Certifying the spin gap of thiazole in the Hubbard model

The molecule is C₃H₃NS, with the SMILES c1cscn1. Its five heavy atoms, numbered in that order, have one π orbital each, and the five bonds are 1–2–3–4–5 and 1–5. The Hamiltonian is H = −t Σ hᵢⱼ + Σ εᵢnᵢ + U Σ nᵢ↑nᵢ↓, where hᵢⱼ = Σσ (c†ᵢσ cⱼσ + h.c.) hops along a bond. Here t = 1 and U = 4, so energies are in units of t. The site energy εᵢ is −3 on sulfur 3, −0.5 on nitrogen 5, and 0 elsewhere.

For six π electrons in this finite lattice model, E(S) is the lowest energy with total spin S. Which spin lies lowest, and by how much?

Bounds are rounded outwards (lower ones down, upper ones up). Gaps and percentages come from the rounded numbers.

The Hückel levels are −3.6248, −1.6132, −0.6767, 0.9472 and 1.4674, so six free electrons close a shell below a gap of 1.6239. Atom by atom, the frontier orbitals are (0.47, 0.63, −0.04, −0.53, −0.31) at −0.6767 and (0.19, −0.52, 0.31, −0.69, 0.35) at 0.9472.

S | multiplets | free electrons | E(S) ≤ (numerical eigenvector)
0 | 50 | −11.83 | −5.321
1 | 45 | −10.21 | −4.452
2 | 5 | −7.12 | −3.124

The trial states suggest Δ = E(1) − E(0) ≈ 0.869, but a positive lower bound on Δ needs a lower bound on E(1) above −5.321. We minimize ⟨H⟩ over moments for which ⟨A†B⟩ is a positive semidefinite matrix, and verify the dual solution in interval arithmetic. The sector enters as ⟨A†Z⟩ = 0 for Z = Σnᵢ − 6 and the total Sᶻ − S and S⁺, which annihilate a multiplet's top state. Operators that lead to an impossible sector are set to annihilate the state. Rung 0 draws A and B from 1, cᵢσ, nᵢ, nᵢ↑nᵢ↓, cᵢ↑cᵢ↓ and the spins Sᵢ, and each later rung adds a family, all together with adjoints, spin-rotated images and i ↔ j.

rung | added | moments | seconds | E(0) ≥ | E(1) ≥ | Δ ≥ | Δ ≤
0 | – | 80 and 145 | 0.2 | −7.805 | −6.165 | −0.844 | 3.353
1 | nᵢ↓cᵢ↑ on the 5 atoms | 110 and 205 | 0.2 | −5.605 | −4.802 | 0.519 | 1.153
2 | Sᶻᵢcⱼ↑ + S⁻ᵢcⱼ↓ on the 5 bonds | 205 and 410 | 0.5 | −5.390 | −4.510 | 0.811 | 0.938
3 | Sᶻᵢcₖ↑ + S⁻ᵢcₖ↓ on the 5 pairs i, k two bonds apart | 320 and 715 | 1.6 | −5.359 | −4.485 | 0.836 | 0.907
4 | nᵢcⱼ↑ on the 5 bonds | 470 and 1040 | 4.0 | −5.345 | −4.469 | 0.852 | 0.893
5 | c†ⱼ↓cᵢ↑cᵢ↓ on the 5 bonds | 670 and 1455 | 6.9 | −5.333 | −4.459 | 0.862 | 0.881
6 | c†c and cc on all 10 pairs (the D, Q and G conditions) | 710 and 1595 | 11 | −5.331 | −4.453 | 0.868 | 0.879

Rung 1 is the first to prove Δ > 0, and the last bracket is 1.3% as wide as the expected gap. For the other spins, a certified diagonalization gives E(2) ≥ −3.125. So the ground state is a singlet, and these bounds put every other spin at least 0.868 higher. Here the sectors are small enough for verified Cholesky factorizations of H − E. With the numerical eigenvectors they give −5.3213 ≤ E(0) ≤ −5.3212 and −4.4522 ≤ E(1) ≤ −4.4521, so 0.8690 ≤ Δ ≤ 0.8692. The differences of each rung's two lower bounds, 0.803, 0.880, 0.874, 0.876, 0.874 and 0.878 from rung 1 on, are only estimates. At rung 6, a rotation-invariant mixture with only ⟨S²⟩ ≥ 2 has 710 moments and gives E(1) ≥ −4.656, a loss of 0.203. Keeping Sᶻ = 1 but dropping the condition on S⁺ gives −4.453, with no loss at these digits.

Some uncertified moments at rung 6, beside the trial states', are:

moment | S = 0, optimum | S = 0, trial | S = 1, optimum | S = 1, trial
⟨Sᶻ₁⟩ | 0.000 | 0.000 | 0.095 | 0.095
⟨Sᶻ₂⟩ | 0.000 | 0.000 | 0.396 | 0.396
⟨Sᶻ₃⟩ | 0.000 | 0.000 | 0.060 | 0.060
⟨Sᶻ₄⟩ | 0.000 | 0.000 | 0.383 | 0.383
⟨Sᶻ₅⟩ | 0.000 | 0.000 | 0.066 | 0.066
⟨h₁₂⟩ | 1.280 | 1.286 | 0.531 | 0.531
⟨h₁₅⟩ | 0.915 | 0.908 | 1.180 | 1.180
⟨h₂₃⟩ | 0.763 | 0.759 | 0.469 | 0.469
⟨h₃₄⟩ | 0.794 | 0.790 | 0.477 | 0.477
⟨h₄₅⟩ | 1.278 | 1.284 | 0.593 | 0.593
electrons per orbital at −1.6132 | 1.853 | 1.853 | 1.714 | 1.714
electrons per orbital at −0.6767 | 1.763 | 1.765 | 1.077 | 1.077
electrons per orbital at 0.9472 | 0.237 | 0.235 | 0.898 | 0.898
electrons per orbital at 1.4674 | 0.184 | 0.183 | 0.323 | 0.323